Bound states of a waveguide dead end with one lead

· A · ↑
B C D E
· F G ·

The lettered columns are 1, 2, 2 and 2 wide, and the rows, from the top, 2, 1 and 2 high. The arrow continues its row or column to infinity. With hard walls, bound the eigenvalues λₙ of −∇² below the continuum.

Bounds are rounded outwards (lower ones down, upper ones up). Gaps and binding energies come from the printed numbers.

The lead is 2 wide, so the continuum's edge is π²/4 = 2.467401. Cutting off the lead and separating these pieces, with Neumann conditions on all sides that aren't entirely wall, can only lower any level that lies below the edge:

piece | size | hard on | levels/π²
AC | 2×3 | top | 0 + (1/6)² = 1/36; too high: 0 + (1/2)² = 1/4
B | 1×1 | left, bottom, top | too high: (1/2)² + 1 = 5/4
D | 2×1 | top | too high: 0 + (1/2)² = 1/4
E | 2×1 | right, bottom | too high: (1/4)² + (1/2)² = 5/16
FG | 4×2 | left, right, bottom | (1/4)² + (1/4)² = 1/8; too high: (1/2)² + (1/4)² = 5/16

With two values below 1/4, at most two levels lie there. Hard walls around CDFG (4×3, with 25/144) prove at least one.

Cut each lead off. A hard wall at the cut raises the levels. A Robin wall with the coefficient κ = √(t − ε), where t is that lead's threshold, can only lower any level that lies below the energy ε. With ε at the edge, finite elements (Lehmann–Goerisch from below, Ritz from above) bracket the count:

lead kept, in widths | Robin levels ≥ | hard levels ≤ | count | time
0 | 1.524, 2.898 | 1.526, 2.903 | 1 | 0.3 s
1/2 | 1.525, 2.894 | 1.526, 2.902 | 1 | 0.3 s
3/2 | 1.525, 2.610 | 1.526, 2.899 | 1 | 0.3 s

Putting ε at the level gives the lower bound below, and trial tails that decay at the rate κ give the upper one. Binding is the edge minus the upper bound.

n | κ | lower | upper | binding/edge | gap/binding
1 | 0.9706 | 1.52512 | 1.52514 | 38.2% | 0.0021%

So exactly one level lies below the edge. The maps give the trial probabilities in percent (uncertified).

n = 1, with under 1% in the lead:
 ·  4  ·  ·
<1 20  9 <1
 · 37 30  ·